Branching on symmetry in a 2-RDM bound: 5 electrons in 6 orbitals of the radical N#C[As]C#N with its C4–N5 bond stretched to 2.15 Å

The radical C₂AsN₂ (SMILES N#C[As]C#N, with its heavy atoms numbered from the left), with its C4–N5 bond stretched from 1.15 to 2.15 Å. It lies in the xy plane. Bond lengths in Å: As–C4 1.86. We keep 5 electrons in 6 atom-centred combinations of ROHF/def2-SVP orbitals of the doublet, and freeze the other 54. They are 1 = sp(As→C4), 2 = sp(C4→As), 3 = pz(As), 4 = pz(C4), 5 = pz(N5), 6 = p(C4).

H = Σ h_pq E_pq + ½ Σ (pq|rs)(E_pq E_rs − δ_qr E_ps), where E_pq = a_p†a_q + b_p†b_q, and a and b annihilate up and down electrons. Our bounds are for this finite model, defined by these rounded integrals, with h_pq = h_qp, (pq|rs) = (qp|rs) = (rs|pq) and all others zero. All energies are in millihartree.
h11 = −1617, h22 = −2176, h33 = −1446, h44 = −1857, h55 = −1226, h66 = −1828, h12 = −398, h16 = −3, h26 = 6, h34 = −91, h35 = 3, h45 = −13
(11|11) = 467, (11|22) = 391, (11|33) = 378, (11|44) = 308, (11|55) = 146, (11|66) = 302, (22|22) = 774, (22|33) = 293, (22|44) = 581, (22|55) = 213, (22|66) = 577, (33|33) = 394, (33|44) = 255, (33|55) = 130, (33|66) = 245, (44|44) = 591, (44|55) = 228, (44|66) = 532, (55|55) = 702, (55|66) = 243, (66|66) = 593
(12|12) = 17, (13|13) = 39, (14|14) = 5, (15|15) = 1, (16|16) = 2, (23|23) = 2, (24|24) = 59, (25|25) = 1, (26|26) = 55, (34|34) = 5, (36|36) = 1, (45|45) = 1, (46|46) = 30, (56|56) = 1
(11|12) = 32, (11|16) = −3, (11|26) = 2, (11|34) = 8, (11|45) = −3, (22|12) = 24, (22|16) = −4, (22|26) = 2, (22|34) = −2, (22|45) = −8, (33|12) = 11, (33|16) = −2, (33|34) = 2, (33|45) = −2, (44|12) = 6, (44|16) = −3, (44|26) = 2, (44|34) = −10, (44|45) = −6, (55|12) = 1, (55|26) = 1, (55|34) = −2, (55|35) = 3, (55|45) = −4, (66|12) = 4, (66|16) = −3, (66|26) = 3, (66|34) = −10, (66|45) = −5
(12|16) = −1, (12|34) = 6, (13|14) = 9, (13|23) = 2, (13|24) = 15, (13|25) = −1, (13|36) = −2, (14|23) = 2, (14|24) = 4, (23|24) = 3, (24|25) = −3, (36|46) = −1, (46|56) = −1

We want a narrow window on the energy E of the lowest doublet. Does symmetry help more than further positivity conditions? The variational 2-RDM (two-electron reduced density matrix) lower bound, or bootstrap, is a semidefinite program. Its unknowns are the one- and two-body moments (expectation values), and it minimizes ⟨H⟩ under conditions that the true state meets. The moments that it finds, the minimizer, need not be those of any state. They can be taken real, and averaged over spin rotations and the changes of orbitals' signs that leave H unchanged. For an open shell, averaging over rotations makes the program smaller but the bound weaker. We start with the sum rules ⟨N⟩ = 5, ⟨E_pq N⟩ = 5⟨E_pq⟩ and ⟨S²⟩ = ¾, and with ⟨O†O⟩ ≥ 0 for every O that removes two electrons (the P condition), adds two (Q) or moves one (G). Our plan from the start is to branch on a symmetry. In the first step we compare that with some cheap conditions, and then we set a target for the gap. At each later step we try further conditions, going on to larger ones, up to a limit, if none gains much. We shortlist them by their results, and from that list keep the cheapest that meets the target, or else the cheapest that gains at least two thirds as much as the best.

For orbital 1, say, α1 = a1†a1, β1 = b1†b1, α1′ = 1 − α1, n1 = E11, q1 = n1 − 1, S1 is its spin, and s1 and d1 project on single and double occupation. A configuration lists the number of electrons in each orbital. The upper bound comes from a trial state, here the lowest doublet eigenvector, at −6171.893. Its main configurations, with their weights rounded down, are 111110 40.1%, 021110 22.5%, 201110 9.2%, 022010 7.5%, 110210 6.9%, 112010 6.9%. Numbers are computed in floating point unless they are called proved. Proved bounds are rounded outwards. Unproved energies and gains can be off by 1 in their last digit, as we round them so that they add up. Working uses the printed numbers, an expectation value given without working uses the unrounded moments, and a 0 may be a small number rounded.

Step 1. P, Q and G give −6175.548, which leaves a gap of 3.655. We show a few of the moments, rounded, in units of 10⁻⁴. We mostly pick ones that differ a lot from the trial state's, or that a test below depends on.
moment | meaning | trial state | minimizer
q1q4 | excess electrons in sp(As→C4) times excess electrons in pz(C4) | 727 | 793
S1·S4 | spin correlation of sp(As→C4) and pz(C4) | −281 | −398
S2·S5 | spin correlation of sp(C4→As) and pz(N5) | −12 | 222
S3·S5 | spin correlation of pz(As) and pz(N5) | 149 | 941
S4·S5 | spin correlation of pz(C4) and pz(N5) | −153 | −1127
E54 | an electron from pz(C4) to pz(N5) | 717 | 962
E62² | a pair from sp(C4→As) to p(C4) | −349 | −580
Against the trial state, the minimizer changes the terms of H that move no electrons by −6.10. Among the others, it saves most on moving an electron from pz(C4) to pz(N5) (−1.47), then a pair from sp(C4→As) to p(C4) (−1.27).

To find the numbered tests, we scan thousands of simple inequalities at the minimizer, and pick a few that it breaks, favouring short ones with a large estimated gain.

(1) An odd number of electrons in sp(As→C4), sp(C4→As) and pz(C4) leaves a net spin. With Y = q1 + q2 − q4 and T = S1 + S2 + S4, Y + 2Tz is odd, so its square is at least 1, and averaging over rotations gives 3Y² + 4T² ≥ 3.
⟨Y²⟩ = ⟨3 − s1 − s2 − s4 + 2 q1q2 − 2 q1q4 − 2 q2q4⟩ = 30000 − 5474 − 5469 − 7302 + 2(−4517) − 2(793) − 2(−768) = 2671
⟨T²⟩ = ⟨¾ s1 + ¾ s2 + ¾ s4 + 2 S1·S2 + 2 S1·S4 + 2 S2·S4⟩ = ¾(5474) + ¾(5469) + ¾(7302) + 2(−4092) + 2(−398) + 2(359) ≈ 5422
⟨3Y² + 4T² − 3⟩ = 3(2671) + 4(5422) − 30000 = −299, which is impossible. The trial state gives 204. Mixing in 299/503 ≈ 59% of the trial state would repair it, so alone it can close at most that much of the gap.

Erdahl's T1 condition is ⟨O†O + OO†⟩ ≥ 0 for any sum O of products of three annihilators. The three-body terms cancel. T2 is like T1, but for products of a creator followed by two annihilators. Braces limit O to some orbitals. Three sets in braces give the orbitals for each of O's three factors. Doublet or quartet limits O to that spin. We can ask that a few orbitals have a positive reduced density matrix, with only the electron numbers and spins that the other orbitals can complete. Its higher moments are new unknowns, shared with any other condition on those orbitals.
A condition's cost is its number of Lagrange multipliers: one for an equation or inequality, and r(r + 1)/2 for each spin block with r rows, which makes 2034 for P, Q and G. Its least eigenvalue is that of its matrix at the current minimizer, in the moments' units, with a row for each distinct product of operators. Its gain is the rise in the bound when we add it and solve again. A density matrix has a row for each allowed state. Higher moments are chosen to make the least eigenvalue as large as possible, even where kept conditions share them.
To search for good orbitals for a type of condition, we estimate the gains of many choices, solve with up to three of the most promising, and list the best. Other candidates may just take the orbitals of a numbered test. In all we solve with 13 conditions, and list 6.
condition | cost | least eigenvalue | gain
(1) alone | 1 | – | 0.204
density matrix of {1,2,3} | 104 | −2.1 | 1.513
density matrix of {1,2,4} | 104 | −2.1 | 1.447
T1 on {1,2,3,6} | 220 | −26 | 0.704
quartet T2 on {1,2,3,4} | 300 | −35 | 1.498
T1 on {1,2}{2,4,6}{1,2,3,6} | 423 | −27 | 0.921

Now consider symmetry. Every term of H changes the number of electrons in {1,2,6} by an even amount, so an eigenstate can be taken to have a definite parity there, which is that of the number of singly occupied orbitals.
{1,2,6} is even in the trial state, which requires four inequalities. The minimizer does worst on −s1 + s2 + s6 ≥ 0, with ⟨−s1 + s2 + s6⟩ = −5474 + 5469 + 2 = −3, which shows that it mixes in the other parity.

We can add the density matrix of such a set with both parities, or branch: solve once with only its even states and once with only its odd ones, and take the lower of the two bounds.
orbitals | both parities | even | odd | gain
{1,2,6} | −6174.782 | −6174.731 | −6087.787 | 0.817
As planned, we branch on {1,2,6}, which gains less than the best of the conditions above, even though we put a low cap on their cost. The density matrix with both parities already gives 0.766 of that gain. Adding all of T1 instead would gain 2.297 at a cost of 2695. The odd branch is already above the trial state, so only the even one needs more work, and its gap is 2.838. We set a target of 0.3. From now on, a density matrix keeps only the states that can occur in that branch.

Step 2.
moment | meaning | trial state | minimizer
S1·S2 | spin correlation of sp(As→C4) and sp(C4→As) | −4045 | −4091
S1·S4 | spin correlation of sp(As→C4) and pz(C4) | −281 | −359
S3·S5 | spin correlation of pz(As) and pz(N5) | 149 | 780
S4·S5 | spin correlation of pz(C4) and pz(N5) | −153 | −948
E54 | an electron from pz(C4) to pz(N5) | 717 | 927

(2) An odd number of electrons in sp(As→C4), sp(C4→As), pz(C4) and p(C4) leaves a net spin. With Y = q1 + q2 + q4 + n6 and T = S1 + S2 + S4 − S6, Y + 2Tz is odd, so 3Y² + 4T² ≥ 3.
⟨Y²⟩ = ⟨3 + n6 − s1 − s2 − s4 + 2 d6 + 2 q1q2 + 2 q1q4 + 2 q1n6 + 2 q2q4 + 2 q2n6 + 2 q4n6⟩ = 30000 + 47 − 5467 − 5468 − 7300 + 2(22) + 2(−4498) + 2(770) + 2(−24) + 2(−766) + 2(−28) + 2(−39) = 2686
⟨T²⟩ = ⟨¾ s1 + ¾ s2 + ¾ s4 + ¾ s6 + 2 S1·S2 + 2 S1·S4 − 2 S1·S6 + 2 S2·S4 − 2 S2·S6 − 2 S4·S6⟩ = ¾(5467) + ¾(5468) + ¾(7300) + ¾(4) + 2(−4091) + 2(−359) − 2(0) + 2(328) − 2(1) − 2(1) ≈ 5431
⟨3Y² + 4T² − 3⟩ = 3(2686) + 4(5431) − 30000 = −218, which is impossible. The trial state gives 4.

(3) This tests the amplitude for moving two electrons from sp(As→C4) and pz(As) to sp(C4→As) and pz(C4) with the T2 operators u = b1†a1a2, v = b4†a1a3 and w = b4†a2a4, writing (u,v) for ⟨u†v + vu†⟩.
(u,u) = ⟨α1β1′α2 + α1′β1α2′⟩ = ⟨½ s1 + ⅔ S1·S2⟩ = ½(5467) + ⅔(−4091) ≈ 6.2
(v,v) = ⟨α1α3β4′ + α1′α3′β4⟩ = ⟨¼ + ¼ q1q3 − ¼ q1q4 − ¼ q3q4 + ⅓ S1·S3 + ⅓ S1·S4 + ⅓ S3·S4⟩ = 2500 + ¼(−784) − ¼(770) − ¼(−2628) + ⅓(330) + ⅓(−359) + ⅓(−5367) ≈ 970
(w,w) = ⟨α2α4β4′ + α2′α4′β4⟩ = ⟨½ s4 + ⅔ S2·S4⟩ = ½(7300) + ⅔(328) ≈ 3869
(u,v) = ⟨−a2†b4†b1a3⟩ = ⟨−⅙ E21E43 − ⅓ E41E23⟩ = −⅙(6950) − ⅓(−3717) ≈ 81
(u,w) = ⟨a1†b4†b1a4⟩ = ⟨−⅔ S1·S4⟩ = −⅔(−359) ≈ 239
(v,w) = ⟨a2†a4†a3a1⟩ = ⟨⅙ E21E43 − ⅙ E41E23⟩ = ⅙(6950) − ⅙(−3717) ≈ 1778
For O = 8u + v − w, (O,O) = 64(6.2) + 970 + 3869 + 16(81) − 16(239) − 2(1778) ≈ −848, which is impossible. The trial state gives 285.

We solve with 12 conditions, and list 6.
condition | cost | least eigenvalue | gain
(2) alone | 1 | – | 0.143
(3) with any coefficients | 6 | −14 | 0.400
density matrix of {1,2,3} | 99 | −2.2 | 0.991
T2 on {1,2}†{1,4}{2,4} | 126 | −15 | 0.490
T1 on {1,2,3,4} | 220 | −38 | 0.767
T1 on {1,3,4}{1,3,4}{2,3,4,5} | 379 | −244 | 0.882
We keep the density matrix of {1,2,3}, and the gap falls to 1.847.

Step 3.
moment | meaning | trial state | minimizer
S1·S2 | spin correlation of sp(As→C4) and sp(C4→As) | −4045 | −4056
S1·S5 | spin correlation of sp(As→C4) and pz(N5) | 12 | 134
S3·S5 | spin correlation of pz(As) and pz(N5) | 149 | 615
S4·S5 | spin correlation of pz(C4) and pz(N5) | −153 | −731
E54 | an electron from pz(C4) to pz(N5) | 717 | 898

(4) This tests the spins and occupations of sp(As→C4), sp(C4→As) and pz(N5) with the T2 operators u = E51a2 and v = E52a1.
(u,u) = ⟨½ + ½ q1q2 − ½ q1q5 − ½ q2q5 − 2 S1·S5⟩ = 5000 + ½(−4528) − ½(−3) − ½(7) − 2(134) = 2466
(v,v) = ⟨½ + ½ q1q2 − ½ q1q5 − ½ q2q5 − 2 S2·S5⟩ = 5000 + ½(−4528) − ½(−3) − ½(7) − 2(−28) = 2790
(u,v) = ⟨−¼ − ¼ q1q2 + ¼ q1q5 + ¼ q2q5 − S1·S2 + S1·S5 + S2·S5⟩ = −2500 − ¼(−4528) + ¼(−3) + ¼(7) − (−4056) + 134 + (−28) = 2795
For O = u − v, (O,O) = 2466 + 2790 − 2(2795) = −334, which is impossible. The trial state gives 92.

(5) This tests the amplitude for moving an electron from pz(As) to pz(N5) with the T2 operators u = b4†a3a4, v = b1†a1a3, w = b4†a4a5 and x = b5†a3a5.
(u,u) = ⟨α3α4β4′ + α3′α4′β4⟩ = ⟨½ s4 + ⅔ S3·S4⟩ = 37
(v,v) = ⟨α1β1′α3 + α1′β1α3′⟩ = ⟨½ s1 + ⅔ S1·S3⟩ = 2896
(w,w) = ⟨α4β4′α5 + α4′β4α5′⟩ = ⟨½ s4 + ⅔ S4·S5⟩ = 3153
(x,x) = ⟨α3α5β5′ + α3′α5′β5⟩ = ⟨½ s5 + ⅔ S3·S5⟩ = 5376
(u,v) = ⟨a1†b4†b1a4⟩ = ⟨−⅔ S1·S4⟩ = 201
(u,w) = ⟨−a5†a3α4 + a5†a3β4⟩ = ⟨⅙ E53 + ⅙ E53q4 + ⅓ E43E54⟩ = 233
(u,x) = ⟨−a4†b5†b4a5⟩ = ⟨⅔ S4·S5⟩ = −487
(v,w) = 0
(v,x) = ⟨a1†b5†b1a5⟩ = ⟨−⅔ S1·S5⟩ = −89
(w,x) = ⟨−a4†b5†b4a3⟩ = ⟨−⅙ E53 − ⅙ E53q4 − ⅓ E43E54⟩ = −233
For O = 16u − v − w + x, (O,O) = 256(37) + 2896 + 3153 + 5376 − 32(201) − 32(233) + 32(−487) + 2(0) − 2(−89) − 2(−233) = −7931, which is impossible. The trial state gives 4278. So alone it can close at most 7931/12209 ≈ 65% of the gap.

We solve with 18 conditions, and list 12.
condition | cost | least eigenvalue | gain
(5) alone | 1 | – | 0.075
(4) with any coefficients | 3 | −171 | 0.021
T2 on {5}†{1}{2} | 4 | −57 | 0.021
(5) with any coefficients | 10 | −34 | 0.076
T1 on {3,4,5} | 37 | −274 | 0.166
T2 on {1,2,3,4,5}†{3,4}{3,4} | 225 | −248 | 0.086
density matrices of {1,2,4}, {1,2,5} and {3,4,5} | 247 | −139 | 0.320
T1 on {2,5}{2,4,5}{1,3,4,5} | 328 | −66 | 0.216
T2 on {3,4,5}†{3,4}{3,4,5} | 345 | −330 | 0.149
density matrices of {1,2,4}, {1,2,5}, {3,4,5} and {4,5,6} | 348 | −139 | 0.360
T1 on {1,3,4}{1,3,4}{2,3,4,5} | 379 | −270 | 0.394
T1 on {1,2,3,4,5} | 875 | −276 | 0.659
We keep T1 on {1,2,3,4,5}, and the gap falls to 1.188.

Step 4.
moment | meaning | trial state | minimizer
d6 | p(C4) doubly occupied | 13 | 25
S3·S5 | spin correlation of pz(As) and pz(N5) | 149 | 332
S4·S5 | spin correlation of pz(C4) and pz(N5) | −153 | −363
S5·S6 | spin correlation of pz(N5) and p(C4) | 0 | 10
E54 | an electron from pz(C4) to pz(N5) | 717 | 787
Against the trial state, the minimizer changes the terms of H that move no electrons by −1.39. Among the others, it saves most on moving an electron from pz(C4) to pz(N5) (−0.43), then a pair from pz(C4) to p(C4) (−0.31), then a pair from sp(C4→As) to p(C4) (−0.27).

(6) The spin of pz(N5) can couple to p(C4) only while that holds one electron, and S5·S6 is −¾ in a singlet and ¼ in a triplet. So S5·S6 ≤ ¼ s6.
⟨¼ s6 − S5·S6⟩ = ¼(1) − 10 = −9.75, which is impossible. The trial state gives 0.1.

We solve with 10 conditions, and list 7.
condition | cost | least eigenvalue | gain
density matrix of {5,6} | 15 | −4.7 | 0.011
(6) for every choice of orbitals | 30 | – | 0.012
quartet T1 | 210 | −0.41 | 0.001
T1 on {3,4,5,6} | 220 | −1.8 | 0.006
density matrix of {2,3,4,5} | 232 | −0.88 | 0.689
density matrices of {1,2,4}, {2,5,6} and {4,5,6} | 299 | −1.3 | 0.112
T1 on {1,3,4}{1,3,4}{2,3,4,5} | 379 | 0.70 | 0.000
The last addition has cut the gain of T1 on {1,3,4}{1,3,4}{2,3,4,5} from 0.394 to 0.000. We keep the density matrix of {2,3,4,5}, and the gap falls to 0.499.

Step 5.
moment | meaning | trial state | minimizer
S1·S5 | spin correlation of sp(As→C4) and pz(N5) | 12 | 102
S2·S5 | spin correlation of sp(C4→As) and pz(N5) | −12 | −107
S3·S5 | spin correlation of pz(As) and pz(N5) | 149 | 204
E54 | an electron from pz(C4) to pz(N5) | 717 | 754
E62² | a pair from sp(C4→As) to p(C4) | −349 | −432

We solve with 11 conditions, and list 6.
condition | cost | least eigenvalue | gain
quartet T1 | 210 | −0.84 | 0.001
T2 on {1,2,6}†{6}{3,4,5} | 216 | −5.9 | 0.006
density matrices of {1,2,4}, {1,4,6} and {2,4,6} | 297 | −0.42 | 0.182
density matrices of {1,2,4}, {2,5,6} and {4,5,6} | 299 | −0.59 | 0.020
density matrix of {1,3,4,6} | 677 | −0.35 | 0.285
T1 on {1,2,3,4,6} | 875 | −5.7 | 0.041
We keep the density matrix of {1,3,4,6}, and the gap falls to 0.214.

T2′ extends T2 by letting each of its two squares add its own single annihilators, on any of the same orbitals, to O.
That meets the target. Without branching, the same additions and the density matrix of {1,2,6} with both parities would leave 0.273. For comparison, the even branch would leave 1.192 with all of T1 at a cost of 2695, or 0.098 with all of T2′ at a cost of 30201.

For the member of the multiplet with Sz = S, which S₊ annihilates, instead of the average over rotations, P, Q and G alone would cost 5772 and leave an energy gap of 2.797.

For the conditions that we kept, the Lagrange multipliers write H as a constant plus terms with nonnegative expectation values (a sum-of-squares certificate, too long to print). Rounding them and the trial state, checking in exact arithmetic and rounding the result outwards proves that the odd branch is at least −6087.787, and that −6172.107 ≤ E ≤ −6171.892.
Evaluating the certificate in the trial state shows where the remaining gap is, rounded so as to add up: 0.017 in P, 0.016 in Q, 0.063 in G, 0.008 in the density matrix of {1,2,6}, 0.030 in the density matrix of {1,2,3}, 0.036 in T1 on {1,2,3,4,5}, 0.034 in the density matrix of {2,3,4,5} and 0.010 in the density matrix of {1,3,4,6}.